A sum of squares for the ionic Hubbard model on a triangle with three tails

The operator cᵢσ removes an electron of spin σ, with nᵢσ = c†ᵢσcᵢσ and nᵢ = nᵢ↑ + nᵢ↓. Summing over both spins, over all sites and over the bonds 1–2, 1–3, 1–4, 2–3, 2–5, 3–6, H = −Σ t(c†ᵢσcⱼσ + h.c.) + Σ U nᵢ↑nᵢ↓ + Σ ε nᵢ. There are N particles. Enclose the lowest eigenvalue E₀ for
  (a) t = −1; U = 1; ε = 0 on sites 1, 2, 3 and −4 elsewhere; N = 5
  (b) t = −1 on 1–2, 1–3, 2–3 and 3 elsewhere; U = 3; ε = 0 on sites 1, 2, 3 and 4 elsewhere; N = 6

Bounds are rounded outwards (lower ones down, upper ones up). Percentages come from the rounded numbers as printed.

(a) The aim is to write the energy as a constant plus squares A†A, whose means cannot be negative. H is unchanged by complex conjugation, ↑ ↔ ↓ and the site permutations (1 2 3)(4 5 6) and (1 2)(4 5). Average the ground state over the group that these generate, and write ≃ between operators that then have equal means. Then H ≃ −24n₄↑ + 12c†₁↑c₂↑ + 12c†₁↑c₄↑ + 3n₁↑n₁↓ + 3n₄↑n₄↓. Take
  A₁ = 7c₁↑ + 17c₂↑ + c₄↑ + 5c₅↑ − 2c₆↑
    A₁†A₁ = 49n₁↑ + 289n₂↑ + n₄↑ + 25n₅↑ + 4n₆↑ + (119c†₁↑c₂↑ + 7c†₁↑c₄↑ + 35c†₁↑c₅↑ − 14c†₁↑c₆↑ + 17c†₂↑c₄↑ + 85c†₂↑c₅↑ − 34c†₂↑c₆↑ + 5c†₄↑c₅↑ − 2c†₄↑c₆↑ − 10c†₅↑c₆↑ + h.c.) ≃ 338n₁↑ + 30n₄↑ + 238c†₁↑c₂↑ + 184c†₁↑c₄↑ + 8c†₁↑c₅↑ − 14c†₄↑c₅↑
  A₂ = c†₁↑ − c†₃↑ − 2c†₄↑ + 3c†₆↑
    A₂†A₂ = 15 − n₁↑ − n₃↑ − 4n₄↑ − 9n₆↑ + (c†₁↑c₃↑ + 2c†₁↑c₄↑ − 3c†₁↑c₆↑ − 2c†₃↑c₄↑ + 3c†₃↑c₆↑ + 6c†₄↑c₆↑ + h.c.) ≃ 15 − 2n₁↑ − 13n₄↑ + 2c†₁↑c₂↑ + 10c†₁↑c₄↑ − 10c†₁↑c₅↑ + 12c†₄↑c₅↑
  A₃ = n₄↓ + 7c†₄↓c₁↓ + 2n₄↑n₄↓
    A₃†A₃ = 49n₁↓ + n₄↓ − 49n₁↓n₄↓ + 8n₄↑n₄↓ + (7c†₁↓c₄↓ + 14n₄↑c†₁↓c₄↓ + h.c.) ≃ 49n₁↑ + n₄↑ + 14c†₁↑c₄↑ − 49n₁↑n₄↑ + 8n₄↑n₄↓ + 28n₄↑c†₁↓c₄↓
  A₄ = 2c†₂↓c†₅↑ + 7c†₅↑c†₅↓ (a Q condition, as squares of pairs c†c† are called)
    A₄†A₄ = 53 − 4n₂↓ − 53n₅↑ − 49n₅↓ + 4n₂↓n₅↑ + 49n₅↑n₅↓ + (14c†₂↓c₅↓ − 14n₅↑c†₂↓c₅↓ + h.c.) ≃ 53 − 4n₁↑ − 102n₄↑ + 28c†₁↑c₄↑ + 4n₁↑n₄↓ + 49n₄↑n₄↓ − 28n₄↑c†₁↓c₄↓
  A₅ = c†₅↑c₂↓ (a G condition, as squares of one-body operators are called)
    A₅†A₅ = n₂↓ − n₂↓n₅↑ ≃ n₁↑ − n₁↑n₄↓
  (Σn − 5) ≃ −5 + 6n₁↑ + 6n₄↑, whose mean is 0
Let W = A₁†A₁ + A₂†A₂ + A₃†A₃ + A₄†A₄ + 4A₅†A₅ − 66(Σn − 5), and compare it with the energy term by term:
operator | coefficient in W | in 20H
c†₁↑c₂↑ | 238 + 2 = 240 | 240
c†₁↑c₄↑ | 184 + 10 + 14 + 28 = 236 | 240
n₁↑n₁↓ | 0 | 60
n₄↑n₄↓ | 8 + 49 = 57 | 60
n₄↑ | 30 − 13 + 1 − 102 − 66·6 = −480 | −480
n₁↑ | 338 − 2 + 49 − 4 + 4 − 66·6 = −11 | 0
c†₁↑c₅↑ | 8 − 10 = −2 | 0
c†₄↑c₅↑ | −14 + 12 = −2 | 0
n₁↑n₄↑ | −49 | 0
n₄↑c†₁↓c₄↓ | 28 − 28 = 0 | 0
n₁↑n₄↓ | 4 + 4·(−1) = 0 | 0
1 | 15 + 53 − 66·(−5) = 398 | 0
So 20H ≃ W − 398 + 11n₁↑ + 4c†₁↑c₄↑ + 2c†₁↑c₅↑ + 2c†₄↑c₅↑ + 60n₁↑n₁↓ + 49n₁↑n₄↑ + 3n₄↑n₄↓. As ⟨W⟩ ≥ 0 and products of n's have means in [0, 1] and the other terms in [−½, ½], E₀ ≥ (−398 − 2 − 1 − 1)/20 = −201/10 = −20.1.

For an upper bound, take the product (unnormalized; a ket lists its sites' occupations 0, ↑, ↓ or 2, and its own creation operators stand in the order of those sites, ↑ before ↓):
  |↑↓⟩ − |↓↑⟩ − 4|02⟩ on sites 1 and 4, with ⟨c†₁↑c₄↑⟩ = ⟨c†₁↓c₄↓⟩ = −2/9, ⟨n₁↑n₁↓⟩ = 0, ⟨n₄↑n₄↓⟩ = 8/9, ⟨n₄↑⟩ = ⟨n₄↓⟩ = 17/18
  |200↑⟩ − |↑↓0↑⟩ − 2|↑0↓↑⟩ − 2|↑002⟩ + |↓↑↑0⟩ + 3|↓0↑↑⟩ + |02↑0⟩ − 2|0↑20⟩ + 2|0↑↑↓⟩ − 3|0↓↑↑⟩ + 7|002↑⟩ + 7|00↑2⟩ on sites 2, 3, 5 and 6, with ⟨c†₂↑c₃↑⟩ = 0, ⟨c†₂↓c₃↓⟩ = −11/136, ⟨c†₂↑c₅↑⟩ = ⟨c†₃↑c₆↑⟩ = −1/4, ⟨c†₂↓c₅↓⟩ = ⟨c†₃↓c₆↓⟩ = −25/136, ⟨n₂↑n₂↓⟩ = ⟨n₃↑n₃↓⟩ = 1/136, ⟨n₅↑n₅↓⟩ = ⟨n₆↑n₆↓⟩ = 53/136, ⟨n₅↑⟩ = ⟨n₆↑⟩ = 63/68, ⟨n₅↓⟩ = ⟨n₆↓⟩ = 57/136
The blocks are created one after another. Between two of them, hopping has mean 0, and densities are independent. This gives 4·(−2/9) + 2·(−11/136) + 4·(−1/4) + 4·(−25/136) = −1705/612 from the hopping, 2·(1/136) + 8/9 + 2·(53/136) = 515/306 from the interaction and −8·(17/18) − 8·(63/68) − 8·(57/136) = −2803/153 from the site terms. So ⟨H⟩ ≤ −19.4232.

Hence −20.1 ≤ E₀ ≤ −19.4232, a gap of 24% of the energy that the trial state gains by hopping (2.786). Numerically (uncertified) E₀ ≈ −19.7199, so the lower bound has 56% of the slack.

(b) Average as before. Then H ≃ 24n₄↑ + 12c†₁↑c₂↑ − 36c†₁↑c₄↑ + 9n₁↑n₁↓ + 9n₄↑n₄↓. Take
  A₁ = 5c₁↑ + c₂↑ + c₃↑ − 9c₄↑ + 3n₁↓c₁↑
    A₁†A₁ = 25n₁↑ + n₂↑ + n₃↑ + 81n₄↑ + 39n₁↑n₁↓ + (5c†₁↑c₂↑ + 5c†₁↑c₃↑ − 45c†₁↑c₄↑ + c†₂↑c₃↑ − 9c†₂↑c₄↑ − 9c†₃↑c₄↑ + 3n₁↓c†₁↑c₂↑ + 3n₁↓c†₁↑c₃↑ − 27n₁↓c†₁↑c₄↑ + h.c.) ≃ 27n₁↑ + 81n₄↑ + 22c†₁↑c₂↑ − 90c†₁↑c₄↑ − 36c†₁↑c₅↑ + 39n₁↑n₁↓ + 12n₁↑c†₁↓c₂↓ − 54n₁↑c†₁↓c₄↓
  A₂ = 2c†₂↑ − 6c†₃↑ − 3c†₆↑ + n₃↓c†₃↑
    A₂†A₂ = 49 − 4n₂↑ − 36n₃↑ − 11n₃↓ − 9n₆↑ + 11n₃↑n₃↓ + (12c†₂↑c₃↑ + 6c†₂↑c₆↑ − 18c†₃↑c₆↑ − 2n₃↓c†₂↑c₃↑ + 3n₃↓c†₃↑c₆↑ + h.c.) ≃ 49 − 51n₁↑ − 9n₄↑ + 24c†₁↑c₂↑ − 36c†₁↑c₄↑ + 12c†₁↑c₅↑ + 11n₁↑n₁↓ − 4n₁↑c†₁↓c₂↓ + 6n₁↑c†₁↓c₄↓
  A₃ = 2n₅↑ − 2c†₅↑c₂↑ + 3n₅↑n₅↓
    A₃†A₃ = 4n₂↑ + 4n₅↑ − 4n₂↑n₅↑ + 21n₅↑n₅↓ − (4c†₂↑c₅↑ + 6n₅↓c†₂↑c₅↑ + h.c.) ≃ 4n₁↑ + 4n₄↑ − 8c†₁↑c₄↑ − 4n₁↑n₄↑ + 21n₄↑n₄↓ − 12n₄↑c†₁↓c₄↓
  A₄ = 5 − 3n₃↑ − 3n₆↑ − 3c†₃↓c₆↓ − c†₆↓c₃↓ (a G condition)
    A₄†A₄ = 25 − 21n₃↑ + n₃↓ − 21n₆↑ + 9n₆↓ + 18n₃↑n₆↑ − 10n₃↓n₆↓ − (20c†₃↓c₆↓ − 12n₃↑c†₃↓c₆↓ − 12n₆↑c†₃↓c₆↓ + h.c.) ≃ 25 − 20n₁↑ − 12n₄↑ − 40c†₁↑c₄↑ + 8n₁↑n₄↑ + 24n₁↑c†₁↓c₄↓ + 24n₄↑c†₁↓c₄↓
  (Σn − 6) ≃ −6 + 6n₁↑ + 6n₄↑, whose mean is 0
Let W = 2A₁†A₁ + 6A₂†A₂ + 6A₃†A₃ + 3A₄†A₄ + 48(Σn − 6):
operator | in W | in 16H
c†₁↑c₂↑ | 2·22 + 6·24 = 188 | 192
c†₁↑c₄↑ | 2·(−90) + 6·(−36) + 6·(−8) + 3·(−40) = −564 | −576
n₁↑n₁↓ | 2·39 + 6·11 = 144 | 144
n₄↑n₄↓ | 6·21 = 126 | 144
n₄↑ | 2·81 + 6·(−9) + 6·4 + 3·(−12) + 48·6 = 384 | 384
n₁↑ | 2·27 + 6·(−51) + 6·4 + 3·(−20) + 48·6 = 0 | 0
c†₁↑c₅↑ | 2·(−36) + 6·12 = 0 | 0
n₁↑c†₁↓c₂↓ | 2·12 + 6·(−4) = 0 | 0
n₁↑c†₁↓c₄↓ | 2·(−54) + 6·6 + 3·24 = 0 | 0
n₁↑n₄↑ | 6·(−4) + 3·8 = 0 | 0
n₄↑c†₁↓c₄↓ | 6·(−12) + 3·24 = 0 | 0
1 | 6·49 + 3·25 + 48·(−6) = 81 | 0
So 16H ≃ W − 81 + 4c†₁↑c₂↑ − 12c†₁↑c₄↑ + 18n₄↑n₄↓. Thus E₀ ≥ (−81 − 2 − 6)/16 = −89/16 = −5.5625.

For an upper bound, fill the orthogonal orbitals (4, −2, −2, 2, −1, −1), (0, 2, −2, 0, 1, −1) and (1, 1, 1, 1, 1, 1) with both spins. Then γᵢⱼ = ⟨c†ᵢcⱼ⟩ for one spin is the sum of vᵢvⱼ/|v|² over the orbitals v, so γ₁₁ = γ₂₂ = γ₃₃ = 7/10, γ₄₄ = γ₅₅ = γ₆₆ = 3/10, γ₁₂ = γ₁₃ = γ₂₃ = −1/10, γ₁₄ = γ₂₅ = γ₃₆ = 13/30. By Wick's theorem, ⟨nᵢnⱼ⟩ = γᵢᵢγⱼⱼ − γᵢⱼ², without the last term for opposite spins, so ⟨n₁↑n₁↓⟩ = ⟨n₂↑n₂↓⟩ = ⟨n₃↑n₃↓⟩ = 49/100, ⟨n₄↑n₄↓⟩ = ⟨n₅↑n₅↓⟩ = ⟨n₆↑n₆↓⟩ = 9/100. This gives 12·(−1/10) − 36·(13/30) = −84/5 from the hopping, 9·(49/100) + 9·(9/100) = 261/50 from the interaction and 24·(3/10) = 36/5 from the site terms. So ⟨H⟩ = −4.38.

Hence −5.5625 ≤ E₀ ≤ −4.38, a gap of 7.0% of the energy that the trial state gains by hopping (16.8). Numerically E₀ ≈ −4.8019, so the lower bound has 64% of the slack.